An acceptor in a cubic valence band without spin–orbit coupling

The Luttinger parameters are γ₁ = 1, γ₂ = 0.3 and γ₃ = 0.1. With spin-1 matrices J, in effective atomic units, H = 1.1p² − 0.9Σ_a p_a²J_a² − 0.3Σ_(a<b) p_ap_b(J_aJ_b + J_bJ_a) − 1/r. Enclose E, the lowest level with F_z = L_z + J_z ≡ 1 mod 4 and odd parity, in the 3D continuum.

Bounds, including intermediate ones, are rounded outwards (lower ones down, upper ones up); even an exact value may get a small safety margin. Gaps and percentages come from the printed numbers.

The bands' inverse masses are 0.4 and 2.2 along [001], and 0.8 and 1.4 along [111]. The kinetic energy is ½p·Gp for a 9×9 matrix G, whose symmetric choice has eigenvalues 0.1 (×3), 0.7 (×3), 1.9 (×2) and 2.8. The momenta commute, so 0.3iε_abc J_c can be added to G_ab for free, which makes them 0.4 (×6), 1.6 (×2) and 3.4.

The kinetic energy is at least 0.1995p², and the sector's lowest Coulomb level has n = 2, so E ≥ −1/(2·0.399·2²) ≥ −0.3133. From above, the trial function r e^(−λr) with nℓ, m, spin = 2p, 0, 1 has ⟨H⟩ = 0.38λ² − 0.5λ, and λ = 0.66 gives E ≤ −0.1644.

To prove E ≥ ε, show that H − ε has no negative eigenvalue. For a share t of the kinetic energy, write H − ε = [t(p² + λ²)/2 − 1/r] + W. The bracket is diagonal in the Sturmians, which are Coulomb functions with the common exponent λ and ⟨1/r⟩ = 1. Its entries are tλn − 1, with n = radial nodes + ℓ + 1, so only the first few are negative. W is a sum of squares ‖Xψ‖². Projecting each Xψ on a few Sturmians can only lower it, and leaves a finite matrix (Bazley–Fox).

Now every square is projected on n ≤ N + 1 and ℓ ≤ max ℓ + 1. The upper bound is Rayleigh–Ritz's on n ≤ N, with its own λ, and both are checked in interval arithmetic.
N | max ℓ | functions | λ | t | lower | upper | gap/binding | seconds, given λ
2 | 1 | 2 | 1.1 | 0.39 | −0.241 | −0.195 | 0.21 | 0.2
3 | 2 | 4 | 1.1 | 0.39 | −0.238 | −0.195 | 0.20 | 0.2
4 | 3 | 11 | 1.1 | 0.37 | −0.2242 | −0.2136 | 0.048 | 0.1
6 | 5 | 33 | 1.5 | 0.19 | −0.22104 | −0.21923 | 0.0082 | 0.2
8 | 6 | 63 | 1.5 | 0.19 | −0.22061 | −0.21959 | 0.0046 | 0.2
11 | 7 | 152 | 1.5 | 0.19 | −0.220231 | −0.22004 | 8.7e-4 | 0.3
15 | 8 | 256 | 1.2 | 0.3 | −0.220201 | −0.220060 | 6.4e-4 | 0.5
21 | 9 | 580 | 1.5 | 0.19 | −0.220160 | −0.220145 | 6.8e-5 | 2
24 | 10 | 700 | 1.2 | 0.3 | −0.220159 | −0.220145 | 6.4e-5 | 3
The binding energy obeys 0.220145 ≤ −E ≤ 0.220159, and relative gaps use its lower end. The earlier lower bound falls short of the best upper one by 42% (G's least eigenvalue).

At N = 15 and ε = −0.220201, W = ½p·(G − 0.3)p + 0.004201.

Keeping only the lowest angular momenta, at N = 15 and the same λ, with t searched afresh:
max ℓ | its weight in ψ at N = 24 (uncertified) | lower | upper
1 | 0.9370 | −0.238 | −0.195
3 | 0.0537 | −0.2228 | −0.2143
5 | 0.0086 | −0.22045 | −0.21965

The best Ritz function's moments (uncertified), with the first trial's in brackets, are ⟨1/r⟩ ≈ 0.440 (0.330), ⟨r⟩ ≈ 2.88 (3.79), ⟨p²⟩ ≈ 0.845 (0.436), ⟨J_z⟩ ≈ 0.459 (1.00) and ⟨J_z²⟩ ≈ 0.500 (1.00).

Other levels, bounded the same way:
sector | level | lower | upper | level − E ≥ | ≤
F_z ≡ 1 mod 4, even | 1 | −0.66557 | −0.66530 | −0.44543 | −0.44514
F_z ≡ 0 mod 4, even | 1 | −0.66557 | −0.66530 | −0.44543 | −0.44514
F_z ≡ 0 mod 4, odd | 1 | −0.22020 | −0.22006 | −0.00006 | 0.00010

Varying a factor on γ₂ and γ₃:
factor | binding at least | at most
0.3 | 0.14112 | 0.14113
0.6 | 0.16461 | 0.16463
0.9 | 0.20202 | 0.20203
1 | 0.22014 | 0.22016